Sharing out the kinetic energy in He₂H₂⁵⁺ as an uneven chain

Nuclei 1–4, of charges 1, 2, 2, 1, are fixed on the z axis at 0, 1.2, 2 and 3.2. An electron in ℝ³, at distances r₁, …, r₄ from them, has H = −½Δ − 1/r₁ − 2/r₂ − 2/r₃ − 1/r₄ in atomic units. How well do fragments of fewer than 4 nuclei bound its ground energy E from below?

Bounds are rounded outwards (lower ones down, upper ones up). Gaps, and the percentages of them closed, come from the printed bounds.

The point group D∞h makes the sites within {1,4} and {2,3} equivalent. The distances are
site | to 1 | to 2 | to 3 | to 4
1 | 0 | 1.2 | 2 | 3.2
2 | 1.2 | 0 | 0.8 | 2

If H is an average of Hamiltonians with charges on fewer sites, E is at least the average of their ground energies, since H's ground state is a trial state for each of these fragments. If each fragment's weight is shared among its images under D∞h, it's enough to match the total charges 2 on {1,4} and 4 on {2,3}. Single atoms do best with charge 6 each and the weights 1/3 and 2/3, which gives E ≥ −18. For more sites, a search with linear programs picks weights, and charges in steps of 0.5. Pairs are certified in spheroidal coordinates, larger fragments by Birman–Schwinger.

With nearest-neighbour pairs:
−½Δ − 3/r₁ − 3/r₂ (sites 1.2 apart) ≥ −7.520, weight 2/3
−½Δ − 3/r₂ − 3/r₃ (sites 0.8 apart) ≥ −9.119, weight 1/3
The charges add up: (2/3)(3) = 2 on {1,4}; (2/3)(3) + (1/3)(6) = 4 on {2,3}. So E ≥ −(2/3)(7.520) − (1/3)(9.119) ≥ −8.053.

With all pairs:
−½Δ − 3/r₁ − 3/r₃ (sites 2 apart) ≥ −6.108, weight 2/3
−½Δ − 3/r₂ − 3/r₃ (sites 0.8 apart) ≥ −9.119, weight 1/3
The charges add up: (2/3)(3) = 2 on {1,4}; (2/3)(3) + (1/3)(6) = 4 on {2,3}. So E ≥ −(2/3)(6.108) − (1/3)(9.119) ≥ −7.112.

With triples:
−½Δ − 1.5/r₁ − 2/r₂ − 2/r₃ (sites 1.2, 2, 0.8 apart) ≥ −5.877, weight 1/3
−½Δ − 2/r₁ − 1.5/r₂ − 2/r₃ ≥ −5.296, weight 1/3
−½Δ − 2.5/r₁ − 2/r₂ − 2.5/r₃ ≥ −7.529, weight 1/3
The charges add up: (1/3)(1.5) + (1/3)(2) + (1/3)(2.5) = 2 on {1,4}; (1/3)(4) + (1/3)(3.5) + (1/3)(4.5) = 4 on {2,3}. So E ≥ −(1/3)(5.877) − (1/3)(5.296) − (1/3)(7.529) ≥ −6.234.

All 4 nuclei together, with 20 Sturmian shells each, give −6.1569 ≤ E ≤ −6.1519 in 0.5 s. Gaps are measured from −6.1519.
fragments | site sets tried | lower | gap/(−E) | previous gap closed | added time
atoms | 2 | −18 | 193% | – | –
nearest-neighbour pairs | 2 | −8.053 | 31% | 84% | 0.2 s
all pairs | 4 | −7.112 | 16% | 49% | 0.2 s
triples | 2 | −6.234 | 1.3% | 91% | 3.7 s

By weight, the chosen pairs are 1.60 apart, against 1.73 over all 6 pairs. Searching again without one pair and its equivalents takes −7.112 to −9.003 for {2,3} and −7.895 for {1,3}. The pair bound lets each fragment choose its own state, with these uncertified moments:
state | ⟨−½Δ⟩ | ⟨1/r⟩ at 1,4 | ⟨1/r⟩ at 2,3
{1,3}, charges 3, 3 | 4.13 | 1.71 | 1.71
{2,3}, charges 3, 3 | 4.81 | – | 2.32
all 4 | 2.8 | 0.650 | 1.92
On average they pay 4.36 of kinetic energy for 11.5 of attraction, where the real state pays 2.8 for 9.0.

The nuclei repel by at least 10.64, so the −8.053 from nearest-neighbour pairs, unlike the atoms' bound, puts this geometry above −2, the energy of He⁺ and 3 distant bare nuclei.